Ground-state bootstrap of a circuit of four Josephson junctions on three islands

Superconducting islands 1, 2 and 3 and the ground, 0, are joined by the junctions 1–2 (area 0.5), 1–3 (area 0.5), 2–0 and 2–3. A junction of the default area, 1, has capacitance C and Josephson energy 4, in units of e²/2C. A further capacitance 0.5C joins each of 1–0, 2–0 and 3–0. H = 4nᵀc⁻¹n + V, where c is the capacitance matrix in units of C, nⱼ = −i ∂/∂φⱼ counts Cooper pairs, with no cut-off, and
  V = −4 cos φ₂ − 2 cos(φ₁ − φ₃) − 2 cos(φ₁ − φ₂) − 4 cos(φ₂ − φ₃).
Bound the ground energy E₀ on both sides.

Bounds, including derived ones, are rounded outwards (lower ones down, upper ones up). Gaps and growth factors come from the printed numbers.

Here c = [1.5, −0.5, −0.5; −0.5, 3, −1; −0.5, −1, 2], so the charging energy is (80n₁² + 48n₁n₂ + 64n₁n₃ + 44n₂² + 56n₂n₃ + 68n₃²)/23. The ground state is invariant under (φ₁, φ₂, φ₃) → (−φ₁, −φ₂, −φ₃). For an angle θ, write i[H, θ] = 2κm with [θ, m] = i, and V′ = i[m, V]. The stationarity of m sin tθ is the recursion 2κt⟨m cos tθ m⟩ = ⟨V′ sin tθ⟩ − ½κt³⟨cos tθ⟩. For instance, at t = 1:
  θ = φ₁ − φ₃: κ = 84/23, m = (12n₁ − n₂ − 9n₃)/21, V′ = (−4 sin φ₂ + 42 sin(φ₁ − φ₃) + 26 sin(φ₁ − φ₂) + 32 sin(φ₂ − φ₃))/21
    ⟨m cos θ m⟩ = (483 − 882⟨cos(φ₁ − φ₃)⟩ + 368⟨cos(φ₁ − φ₂)⟩ + 299⟨cos(φ₂ − φ₃)⟩ + 46⟨cos(φ₁ + φ₂ − φ₃)⟩ − 46⟨cos(φ₁ − φ₂ − φ₃)⟩ − 483⟨cos(2φ₁ − 2φ₃)⟩ − 299⟨cos(2φ₁ − φ₂ − φ₃)⟩ − 368⟨cos(φ₁ + φ₂ − 2φ₃)⟩)/3528
  θ = φ₁ − φ₂: κ = 76/23, m = (14n₁ − 5n₂ + n₃)/19, V′ = (−20 sin φ₂ + 26 sin(φ₁ − φ₃) + 38 sin(φ₁ − φ₂) − 24 sin(φ₂ − φ₃))/19
    ⟨m cos θ m⟩ = (437 + 230⟨cos φ₁⟩ + 276⟨cos(φ₁ − φ₃)⟩ − 722⟨cos(φ₁ − φ₂)⟩ + 299⟨cos(φ₂ − φ₃)⟩ − 230⟨cos(φ₁ − 2φ₂)⟩ − 299⟨cos(2φ₁ − φ₂ − φ₃)⟩ − 437⟨cos(2φ₁ − 2φ₂)⟩ − 276⟨cos(φ₁ − 2φ₂ + φ₃)⟩)/2888

For a real periodic F, H is the local energy ε = (H exp F)/exp F plus a positive form in the operators ∂ⱼ − ∂ⱼF. Take
  F = 0.8 cos φ₂ + 0.4 cos(φ₁ − φ₃) + 0.3 cos(φ₁ − φ₂) + 0.7 cos(φ₂ − φ₃)
  ∂₁F = −0.4 sin(φ₁ − φ₃) − 0.3 sin(φ₁ − φ₂)
  ∂₂F = −0.8 sin φ₂ + 0.3 sin(φ₁ − φ₂) − 0.7 sin(φ₂ − φ₃)
  ∂₃F = 0.4 sin(φ₁ − φ₃) + 0.7 sin(φ₂ − φ₃)
  ε = (−1897 − 240 cos φ₁ − 2840 cos φ₂ − 448 cos φ₃ − 872 cos(φ₁ − φ₃) − 1608 cos(φ₁ − φ₂) + 704 cos 2φ₂ − 2952 cos(φ₂ − φ₃) − 64 cos(φ₁ + φ₂ − φ₃) + 64 cos(φ₁ − φ₂ − φ₃) + 240 cos(φ₁ − 2φ₂) + 448 cos(2φ₂ − φ₃) + 336 cos(2φ₁ − 2φ₃) + 312 cos(2φ₁ − φ₂ − φ₃) + 171 cos(2φ₁ − 2φ₂) + 448 cos(φ₁ + φ₂ − 2φ₃) + 252 cos(φ₁ − 2φ₂ + φ₃) + 686 cos(2φ₂ − 2φ₃))/1150
A sum of squares proves ε ≥ −7.2, so E₀ ≥ −7.2. With more harmonics,
  F = 1.01 cos φ₂ + 0.36 cos(φ₁ − φ₃) + 0.33 cos(φ₁ − φ₂) − 0.06 cos 2φ₂ + 0.78 cos(φ₂ − φ₃) − 0.02 cos(2φ₂ − 2φ₃)
  ε = (−247102 − 33330 cos φ₁ − 211136 cos φ₂ − 63024 cos φ₃ + 3960 cos(φ₁ + φ₂) − 109688 cos(φ₁ − φ₃) − 149528 cos(φ₁ − φ₂) + 59411 cos 2φ₂ + 7488 cos(φ₂ + φ₃) − 263752 cos(φ₂ − φ₃) − 384 cos 2φ₃ − 7272 cos(φ₁ + φ₂ − φ₃) + 7272 cos(φ₁ − φ₂ − φ₃) + 33330 cos(φ₁ − 2φ₂) − 26664 cos 3φ₂ + 63024 cos(2φ₂ − φ₃) + 3232 cos(φ₂ − 2φ₃) + 27216 cos(2φ₁ − 2φ₃) + 30888 cos(2φ₁ − φ₂ − φ₃) + 20691 cos(2φ₁ − 2φ₂) + 864 cos(φ₁ + 2φ₂ − φ₃) + 46512 cos(φ₁ + φ₂ − 2φ₃) + 33192 cos(φ₁ − 2φ₂ + φ₃) − 864 cos(φ₁ − 2φ₂ − φ₃) − 3960 cos(φ₁ − 3φ₂) + 1584 cos 4φ₂ − 7488 cos(3φ₂ − φ₃) + 62776 cos(2φ₂ − 2φ₃) − 3232 cos(3φ₂ − 2φ₃) − 2304 cos(φ₁ + 2φ₂ − 3φ₃) − 1584 cos(φ₁ − 3φ₂ + 2φ₃) + 384 cos(4φ₂ − 2φ₃) − 8736 cos(3φ₂ − 3φ₃) + 224 cos(4φ₂ − 4φ₃))/115000
Now ε ≥ −6.79, so E₀ ≥ −6.79.

At level L, an operator O combines products of up to L of V's exponentials, and of up to L − 1 with one nⱼ. Every state has ⟨O†O⟩ ≥ 0, and the ground state is stationary and has ⟨O†[H, O]⟩ ≥ 0 too. The least and greatest ⟨H⟩ that they allow bound E₀, by exactly checked semidefinite duals. The gap is from the lower bound to the best trial energy, relative to the energy gained from V, −E₀ ≈ 5.84.

L | operators | lower, from ⟨O†O⟩ alone | lower | upper | gap | seconds
1 | 12 | −6.58 | −6.40 | none | 0.096 | 0.09
2 | 62 | −5.912 | −5.853 | −4.06 | 0.0027 | 6

Trial states give E₀ ≤ −4.42 (a product state) and E₀ ≤ −5.837 (all |nⱼ| ≤ 9). With constraints left out at level 2:

restriction | lower | distance from the best trial energy grows by
no exponential multiplies an nⱼ | −6.00 | ×10
⟨O†[H, O]⟩ ≥ 0 only at level 1, stationarity kept | −5.909 | ×4.5
no product of two exponentials | −5.95 | ×7.1
no new operator uses φ₁ − φ₃ | −5.872 | ×2.2
no new operator uses φ₁ − φ₂ | −5.878 | ×2.6

The constraints bound other means too. The last two columns are uncertified.

mean of | certified at level 2, with ⟨H⟩ ≤ the trial energy | an optimum of ⟨O†O⟩ ≥ 0 at level 1 | product state
cos(φ₁ − φ₂) | [0.618, 0.660] | 0.66 | 0.48
cos(φ₁ − φ₃) | [0.601, 0.641] | 0.64 | 0.40
cos φ₂ | [0.746, 0.766] | 0.76 | 0.83
cos(φ₂ − φ₃) | [0.740, 0.756] | 0.75 | 0.58
n₁² | [0.288, 0.346] | 0.24 | 0.20
n₁n₂ | [−0.151, −0.123] | −0.099 | 0 within 10⁻⁴
n₃² | [0.481, 0.520] | 0.39 | 0.34

O = −sin φ₂ − 0.1 sin(φ₁ − φ₃) − 0.3 sin(φ₁ − φ₂) + 0.4 sin(φ₂ − φ₃) has zero mean, ⟨O[H, O]⟩ ≤ 1.297 and ⟨O²⟩ ≥ 0.373, so E₁ − E₀ ≤ 3.478 (diagonalization gives 2.863). With a flux phase of π on junction 2–3 instead, level 2 and a trial state put E₀ in [−4.3854, −4.3754], higher by at least 1.45. Second-order perturbation theory gives −8.62, which is provably too low. The harmonic approximation min V + ½Σω, with min V ≈ −12 and ω ≈ 3.25, 4.95, 5.25, gives −5.275, which is provably too high.